Pairing of 15 active electrons in shells of a spherical metal cluster: quasi-spin bounds

Above two frozen levels, the model keeps four levels (1d, 2s, 1f, 2p) at ε = 0, 0.6, 1.6, 2.7 (in model units), with room for 5, 1, 7, 3 time-reversed pairs. Of the 15 electrons, one in 1f stays unpaired (seniority 1), and its fixed energy 1.6 is left out. With p_j pairs in level j, and S₊ = Σ S_j₊ creating a pair in any state,
H = 1.2 p₂ + 3.2 p₃ + 5.4 p₄ − G S₊S₋, G = 1.
Bound the lowest energy E in this sector.

Bounds are rounded outwards (lower ones down, upper ones up), and the terms that go into them to the safe side. Gaps come from the printed numbers, unless stated otherwise.

Blocking leaves Ω = 5, 1, 6, 3 places for 7 pairs. The levels are quasi-spins 5/2, 1/2, 3, 3/2, with S_j₊S_j₋ = p_j(Ω_j − p_j + 1). The Fermi sea p = (5, 1, 1, 0) gives E ≤ 4.4 − 1·(5·1 + 1·1 + 1·6) = −7.6. The total quasi-spin is ≤ 15/2, so its Casimir gives S₊S₋ ≤ 7·9 = 63 and E ≥ 4.4 − 1·63 = −58.6. The state φ that attains 63 fills each level to 7/15, and has energy (7/15)·36.6 − 63 ≤ −45.9.

Cauchy–Schwarz. With weights w = 0.34, 0.11, 0.36, 0.19 of sum 1, S₊S₋ ≤ Σ S_j₊S_j₋/w_j, so H ≥ Σ f_j(p_j) with convex f_j:
f₁ = −(1/0.34) p(6 − p), increments −14.7, −8.8, −2.9, 2.9, 8.8
f₂ = 1.2 p − (1/0.11) p(2 − p), increments −7.9
f₃ = 3.2 p − (1/0.36) p(7 − p), increments −13.5, −7.9, −2.4, 3.2, 8.8, 14.3
f₄ = 5.4 p − (1/0.19) p(4 − p), increments −10.4, 0.1, 10.7
The 7 smallest increments end at −2.9 (next: −2.4) and give p = (3, 1, 2, 1), so E ≥ −26.48 − 7.9 − 21.38 − 10.39 ≥ −66.2.

Schur complement. The state φ draws 7 of 15 places without replacement, so its energy variance is (7·8/14)·[150.36/15 − (36.6/15)²] ≤ 16.29. Orthogonal to φ the quasi-spin is ≤ 13/2, so S₊S₋ ≤ 6·8 and H ≥ 4.4 − 1·48 = −43.6. The lower root of (−45.92 − E)(−43.6 − E) = 16.29 gives E ≥ −48.96.

Barta. No off-diagonal element of H is positive, so E is at least the least local energy Hψ/ψ of any ψ > 0. With the amplitude Π x_j^p_j on each placement of the 7 pairs, Hψ/ψ = Σ 2ε_j p_j − G[7 + (Σ p_j/x_j)(Σ (Ω_j − p_j) x_j)]. For x = 1, 0.933, 0.805, 0.706, the five lowest of the 43 fillings p and the highest are
(0, 0, 6, 1): 24.6 − 1·(7 + 8.8699·7.345) ≥ −47.55
(5, 0, 2, 0): 6.4 − 1·(7 + 7.485·6.271) ≥ −47.54
(0, 0, 4, 3): 29 − 1·(7 + 9.219·7.543) ≥ −47.54
(5, 1, 1, 0): 4.4 − 1·(7 + 7.315·6.143) ≥ −47.54
(0, 0, 5, 2): 26.8 − 1·(7 + 9.0441·7.444) ≥ −47.53
(3, 1, 0, 3): 17.4 − 1·(7 + 8.322·6.83) ≥ −46.44
So E ≥ −47.55.

Two-level pieces. Write H as a sum of three pieces, each with one step of the spectrum and a share of G, so that E is at least the sum of their minima. With q pairs above level k, a piece is tridiagonal in q, for two quasi-spins that Perron–Frobenius makes maximal.
k | piece | quasi-spins | q | lowest ≥
1 | 1.2 q − 0.24 S₊S₋ | 5/2, 5 | 2 to 7 | −9.878
2 | 2 q − 0.41 S₊S₋ | 3, 9/2 | 1 to 7 | −18.058
3 | 2.2 q − 0.35 S₊S₋ | 6, 3/2 | 0 to 3 | −19.538
Piece 1 has diagonal (−3.12, −4.08, −4.08, −3.12, −1.2, 1.68) and off-diagonal −0.24·(√120, √224, √270, √240, √140). Shifted by 9.878, its pivots are 6.76, 4.78, 3.10, 1.73, 0.709, 0.19 > 0.
Piece 2 has diagonal (−4.15, −6.66, −7.53, −6.76, −4.35, −0.3, 5.39) and off-diagonal −0.41·(√96, √210, √288, √300, √240, √126). Shifted by 18.058, its pivots are 13.9, 10.2, 7.08, 4.46, 2.40, 0.952, 1.2 > 0.
Piece 3 has diagonal (−14.7, −13.55, −11, −7.05) and off-diagonal −0.35·(√126, √168, √120). Shifted by 19.538, its pivots are 4.84, 2.80, 1.18, 0.049 > 0.
Summing all three, E ≥ −47.474.

The projected BCS state (S₁₊ + 0.92 S₂₊ + 0.81 S₃₊ + 0.7 S₄₊)⁷|blocked⟩/7! has a squared norm of about 776, the t⁷ coefficient of (1 + t)⁵ (1 + 0.8464 t) (1 + 0.6561 t)⁶ (1 + 0.49 t)³. It has ⟨p⟩ ≈ 2.76, 0.508, 2.64, 1.09 and, from unrounded values, Σ 2ε_j⟨p_j⟩ ≤ 14.9572 and ⟨S₊S₋⟩ ≥ 61.9575, so E ≤ 14.9572 − 1·61.9575 ≤ −47.000. Barta's least and greatest local energies Hψ/ψ for a converged ψ > 0 (43 components, 10 ms) give −47.002 ≤ E ≤ −47.001, with ⟨p⟩ ≈ 2.77, 0.510, 2.63, 1.09. That upper bound is a gain of 39.401 on the sea, of which this projected state misses 0.0025%.

The column G = 1 gives the gap from each lower bound above to −47.001, as a share of that gain. The other two use their own gains, and retuned, unrounded bounds.
method | G = 0.25 | G = 1 | G = 4 | time
Casimir | 205% | 29% | 6.5% | <1 ms
Cauchy–Schwarz | 99.8% | 49% | 39% | 70 ms
Schur | 152% | 5.0% | 0.037% | <1 ms
Barta | 29% | 1.4% | 0.073% | 40 ms
two-level pieces | 30% | 1.2% | 0.063% | 20 ms